Ground-state bootstrap of a soft mode with three components

On the whole of ℝ³, with ħ = 1, H = ½(p_x² + p_y² + p_z²) + V and
  V = 0.5(x² + y² + z²) + 0.25(x² + y² + z²)² − 0.5x².
Bound the ground energy E₀ on both sides.

Bounds, including derived ones, are rounded outwards (lower ones down, upper ones up). Widths and growth factors come from the printed numbers, and keep two significant digits.

Expanded, V = 0.25x⁴ + 0.5x²y² + 0.5x²z² + 0.25y⁴ + 0.5y²z² + 0.25z⁴ + 0.5y² + 0.5z². The ground state is invariant under z → −z, y → −y, x → −x and (y, z) → (z, y). The partial derivatives of V are
  V_x = x³ + xy² + xz²
  V_y = x²y + y³ + yz² + y
  V_z = x²z + y²z + z³ + z
Stationarity, ⟨[H, O]⟩ = 0, gives
  O = xp_x: ⟨p_x²⟩ = ⟨x⁴⟩ + ⟨x²y²⟩ + ⟨x²z²⟩
  O = yp_y: ⟨p_y²⟩ = ⟨x²y²⟩ + ⟨y⁴⟩ + ⟨y²z²⟩ + ⟨y²⟩
So E₀ = ⟨ε⟩, with ε = 0.75x⁴ + 1.5x²y² + 1.5x²z² + 0.75y⁴ + 1.5y²z² + 0.75z⁴ + y² + z².

Every state has ⟨O†O⟩ ≥ 0, and the ground state also has ⟨O†[H, O]⟩ ≥ 0, as O cannot lower its energy. For O = ∂_x + W, with a polynomial W, these are ⟨P⟩ ≥ 0 and ⟨N⟩ ≥ 0, where
  P = xV_x + W² − W_x, N = ½V_xx − 2WV_x + 0.5|∇W|², and likewise in the other variables.

From below:
  O = ∂_x + 1.1x: P₁ = x⁴ + x²y² + x²z² + 1.21x² − 1.1
  O = ∂_y + 1.5y: P₂ = x²y² + y⁴ + y²z² + 3.25y² − 1.5
  O = ∂_z + 1.5z: P₃ = x²z² + y²z² + z⁴ + 3.25z² − 1.5
  ε − 0.5P₁ − 0.5P₂ − 0.5P₃ = 0.25x⁴ + 0.5x²y² + 0.5x²z² + 0.25y⁴ + 0.5y²z² + 0.25z⁴ − 0.605x² − 0.625y² − 0.625z² + 2.05
This equals 1.65 + 0.02x²y² + 0.02x²z² + vᵀGv, where the positive pivots of G's Gaussian elimination show that it is a sum of squares:
  v = (y² + z², x², 1), G = [0.25, 0.24, −0.3125; 0.24, 0.25, −0.3025; −0.3125, −0.3025, 0.4], pivots ≈ 0.25, 0.020, 0.0091
Hence E₀ ≥ 1.65.

From above:
  O = ∂_x + 1.6x: N₄ = −3.2x⁴ − 3.2x²y² − 3.2x²z² + 1.5x² + 0.5y² + 0.5z² + 1.28
  O = ∂_y + 1.8y: N₅ = −3.6x²y² − 3.6y⁴ − 3.6y²z² + 0.5x² − 2.1y² + 0.5z² + 2.12
  O = ∂_z + 1.8z: N₆ = −3.6x²z² − 3.6y²z² − 3.6z⁴ + 0.5x² + 0.5y² − 2.1z² + 2.12
  −ε − 0.33N₄ − 0.28N₅ − 0.28N₆ = 0.306x⁴ + 0.564x²y² + 0.564x²z² + 0.258y⁴ + 0.516y²z² + 0.258z⁴ − 0.775x² − 0.717y² − 0.717z² − 1.6096
This equals −2.12 + 0.004x²y² + 0.004x²z² + vᵀGv:
  v = (y² + z², x², 1), G = [0.258, 0.28, −0.3585; 0.28, 0.306, −0.3875; −0.3585, −0.3875, 0.5104], pivots ≈ 0.26, 0.0021, 0.011
Hence E₀ ≤ 2.12.

Give weight 1 to x, y and z and weight 2 to each momentum. Both conditions, for all O up to a total weight, and stationarity, for products of two such O, form a semidefinite program in the moments. Its least and greatest ⟨H⟩ bound E₀, and its duals are checked exactly. The width between the bounds is relative to the zero-point energy, E₀ − min V ≈ 1.85.

constraints | free moments | lower | upper | width | seconds
⟨V⟩ with position moments only | 6 | −0.0001 | none | — | 0.04
weight 2, without ⟨O†[H, O]⟩ ≥ 0 | 6 | 1.67 | none | — | 0.05
weight 2 (13 operators) | 6 | 1.67 | 2.11 | 0.24 | 0.08
weight 3 (32 operators) | 14 | 1.8502 | 1.871 | 0.011 | 0.2
weight 4 (71 operators) | 27 | 1.8512190 | 1.85133 | 6.0×10⁻⁵ | 0.4
weight 5 (140 operators) | 49 | 1.85122104 | 1.85122107 | 1.6×10⁻⁸ | 2

Trial states give E₀ ≤ 1.8558 (Hartree product) and E₀ ≤ 1.85122105 (24 oscillator states a variable). The bootstrap's upper bound passes the first at weight 4.

With constraints left out at weight 4, each bound's distance from the opposite end of the best interval, [1.85122104, 1.85122105], grows by the factor in brackets:

restriction | lower | upper
no product of two momenta | 1.851190 (×15) | 1.85135 (×1.2)
no O above weight 2 mixes three variables | 1.8512179 (×1.5) | 1.85133 (×1.0)
⟨O†O⟩ only to weight 3 | 1.85068 (×260) | 1.8536 (×22)
no O of weight 4 acts on x | 1.85065 (×280) | 1.864 (×120)
no O of weight 4 acts on y or z | 1.85076 (×220) | 1.866 (×140)

The same constraints bound other means. The further columns are uncertified.

mean of | certified at weight 4 | a loose optimum at weight 2, without ⟨O†[H, O]⟩ ≥ 0 | Hartree product state
x² | [0.38879, 0.38901] | 0.4665 | 0.39
y² | [0.31308, 0.31317] | 0.34 | 0.31
x²y² | [0.11500, 0.11513] | 0.074 | 0.12
y²z² | [0.09384, 0.09394] | 0.079 | 0.097
x⁴ | [0.42185, 0.42218] | 0.3879 | 0.41
p_x² | [0.65210, 0.65221] | 0.54 | 0.65

The loose optimum has ⟨x⁴⟩/⟨x²⟩² = 1.78, while the true ratio is in [2.787, 2.793]. The covariance of x² and y² is in [−0.00683, −0.00659], so they are anticorrelated. The variance of y is at least 0.313, so the dipole sum rule makes its polarizability at least 4 × 0.313² ≥ 0.391.